The lowest D level of charges −1, −1, +3/2 with masses 4, 1, ∞, by a spectral homotopy

Particles 1, 2 and 3 have charges −1, −1, +3/2 and masses 4, 1, ∞, and move in continuous space. With ħ = 1,
H = p₁²/8 + p₂²/2 − 1.5/r₁ − 1.5/r₂ + 1/r₁₂,
where r₁ and r₂ are measured from particle 3.
The D sector has L = 2 and even parity. Its continuum starts at E∞ = −4.5, the 1s energy of the pair (1, 3). Enclose its lowest level E₁, relative to the binding energy B₁ = E∞ − E₁, taking the bound on E₂ from a homotopy.

Bounds and the final ranges are rounded outwards (lower ends down, upper ends up), but Ritz values along the path to the nearest. Gaps, shortfalls and margins come from the printed numbers, unless stated otherwise.

The start. Dropping 1/r₁₂ leaves the hydrogenic H(0), whose lowest D levels are at least −4.62500 (1s3d), −4.57032 (1s4d), −4.54500 (1s5d), −4.53125 (1s6d), −4.52296 (1s7d), −4.51758 (1s8d), −4.51389 (1s9d), −4.51125 (1s10d) and −4.50930 (1s11d).

The homotopy. H(t) = H(0) + t × 1/r₁₂ increases with t, so a lower bound on a level holds for all later t. Each step picks a t at which level j is still under the known bound ρ on level j + 1, and bounds level j by Temple's inequality, Eⱼ ≥ ⟨H⟩ − σ²/(ρ − ⟨H⟩), for a function of 161 terms with variance σ². It starts from H(0)'s level 9, and rounds each bound down:
t | known | ⟨H(t)⟩ | σ² | new
0.135 | E₉ ≥ −4.5093 | −4.509316 | 1.82e-10 | E₈ ≥ −4.50933
0.27 | E₈ ≥ −4.50933 | −4.509339 | 4.24e-10 | E₇ ≥ −4.50939
0.4 | E₇ ≥ −4.50939 | −4.509453 | 5.48e-10 | E₆ ≥ −4.50947
0.535 | E₆ ≥ −4.50947 | −4.509502 | 5.24e-10 | E₅ ≥ −4.50952
0.67 | E₅ ≥ −4.50952 | −4.509568 | 4.03e-10 | E₄ ≥ −4.50958
0.805 | E₄ ≥ −4.50958 | −4.509661 | 2.53e-10 | E₃ ≥ −4.50967
0.94 | E₃ ≥ −4.50967 | −4.509800 | 1.29e-10 | E₂ ≥ −4.50981
So the index falls from 9 to 2, and that level's Ritz value at t = 1 is −4.50781.

The lowest Ritz values along the path, in the homotopy's space of 161 terms:
t | E₁ | E₂ | E₃ | E₄ | E₅
0 | −4.62500 | −4.57031 | −4.54500 | −4.53125 | −4.52296
0.25 | −4.58681 | −4.54883 | −4.53125 | −4.52170 | −4.51594
0.5 | −4.55556 | −4.53125 | −4.52000 | −4.51389 | −4.51020
0.75 | −4.53125 | −4.51758 | −4.51125 | −4.50781 | −4.50574
1 | −4.51389 | −4.50781 | −4.50500 | −4.50347 | −4.50247

Temple and Lehmann. Take the bound on E₂ as ρ = −4.50981. No level lies between E₁ and ρ, so (H − E₁)(H + 4.50981) ≥ 0. Any ψ with ⟨H⟩ < −4.50981 and variance σ² then gives E₁ ≥ ⟨H⟩ − σ²/(−4.50981 − ⟨H⟩). Temple's bound uses the lowest Rayleigh–Ritz function, and Lehmann's the function that maximizes the right-hand side, among
ψ = [w₂²P(Ω) + w₁w₂P(Ω − 2) + w₁²P(Ω − 4)] exp(−6r₁ − 0.22r₂) + [w₂²P(Ω − 1) + w₁w₂P(Ω − 2)] exp(−4.6r₁ − 4.6r₂),
where wⱼ = xⱼ + iyⱼ, and each P(n) is any polynomial of degree n in r₁, r₂, r₁₂ (absent for n < 0). For φ = w₂² exp(−6r₁ − 0.22r₂), with θᵢ the angle at particle i,
Hφ/φ ≈ −4.5242 − 0.84/r₂ + 1/r₁₂,
[H, r₁₂]φ/φ ≈ −3.25/r₁₂ + 1.5 cos θ₁ + 0.22 cos θ₂ + 2w₁/(w₂r₁₂),
so a factor 1 + 0.8r₁₂ cancels φ's pole at r₁₂ = 0. The table gives the Ritz upper bound, that function's variance, the two lower bounds, and the gap from Lehmann to Ritz.
Ω | terms | Ritz | σ² | Temple | Lehmann | gap/B₁ | seconds
0 | 1 | −4.51246 | 3.05e-5 | −4.524 | −4.524 | 0.83 | 0.01
1 | 5 | −4.51376 | 3.97e-6 | −4.5148 | −4.51433 | 0.041 | 0.01
2 | 16 | −4.513880 | 7.00e-7 | −4.51406 | −4.513970 | 0.0065 | 0.03
3 | 38 | −4.5138885 | 1.83e-7 | −4.513934 | −4.513922 | 0.0024 | 0.1
4 | 76 | −4.5138890 | 9.21e-8 | −4.513912 | −4.513905 | 0.0012 | 0.3
5 | 135 | −4.5138891 | 4.64e-8 | −4.513901 | −4.5138967 | 5.5e-4 | 0.9
Interval arithmetic certifies −4.5138967 ≤ E₁ ≤ −4.5138891, and the upper bound gives the scale B₁ ≈ 0.01389.

A certificate of 8 terms:
ψ = (1 + 0.068r₂ + 0.0081r₁₂ − 0.0044r₁r₂ + 0.0044r₁r₁₂ − 0.00033r₁₂² + 0.000086r₂³ + 0.0000044r₁₂³) w₂² exp(−6r₁ − 0.22r₂)
has ⟨H⟩ ≈ −4.5138877 and σ² ≈ 2.08e-7. Subtracting 2.08e-7/0.0040777 gives E₁ ≥ −4.513939, which is 0.0036 B₁ short of the upper bound. Refitting without each term in turn, with unrounded coefficients, multiplies the shortfall by 37, 17, 1.9, 1.7, 1.7, 1.4, 7.2, 1.3.

What mattered for E₁. With the space at Ω = 4 restricted in one way at a time, the unrounded bounds lie this far from the unrounded Ritz value at Ω = 5, in units of B₁:
restriction | terms | Ritz above | Lehmann below
full space | 76 | 2.2e-6 | 0.0011
without exp(−4.6r₁ − 4.6r₂) | 46 | 2.5e-6 | 0.0014
no r₁₂ in P | 38 | 1.1e-5 | 0.010
even powers of r₁₂ in P | 50 | 4.5e-6 | 0.0037
P linear in r₁₂ | 60 | 2.2e-6 | 0.0011
P quadratic in r₁₂ | 71 | 2.2e-6 | 0.0011
only the factor w₂² | 55 | 2.3e-6 | 0.0013
exact cusps for each factor and exponential | 52 | 0.0015 | 0.088

What the starting level buys:
start at t = 0 | steps in t | E₂ ≥ | margin over E₁'s upper bound, in B₁
E₂ ≥ −4.57032 | none | −4.57032 | too low
E₃ ≥ −4.545 | 0.295 | −4.54539 | too low
E₄ ≥ −4.53125 | 0.245, 0.495 | −4.53162 | too low
E₅ ≥ −4.52296 | 0.21, 0.42, 0.635 | −4.52342 | too low
E₆ ≥ −4.51758 | 0.185, 0.37, 0.555, 0.74 | −4.51806 | too low
E₇ ≥ −4.51389 | 0.165, 0.33, 0.495, 0.66, 0.825 | −4.51425 | too low
E₈ ≥ −4.51125 | 0.145, 0.29, 0.44, 0.585, 0.735, 0.885 | −4.51183 | 0.15
E₉ ≥ −4.5093 | 0.135, 0.27, 0.4, 0.535, 0.67, 0.805, 0.94 | −4.50981 | 0.29
For comparison, Bazley's method, which replaces 1/r₁₂ by the inverse of the matrix of r₁₂ on 9 hydrogenic states, gives E₂ ≥ −4.50782, a margin of 0.44 B₁.

What follows. Far out, particle 2 feels −0.5/r, so B = 0.125/ν² defines an effective quantum number ν. The last 2 columns show how far each lower bound falls short of the best upper one, divided by that level's scale.
k | Bₖ | ν | H(0) | Lehmann
1 | 0.0138891 to 0.0138967 | 2.9991 to 3.0000 | 8.0 | 5.5e-4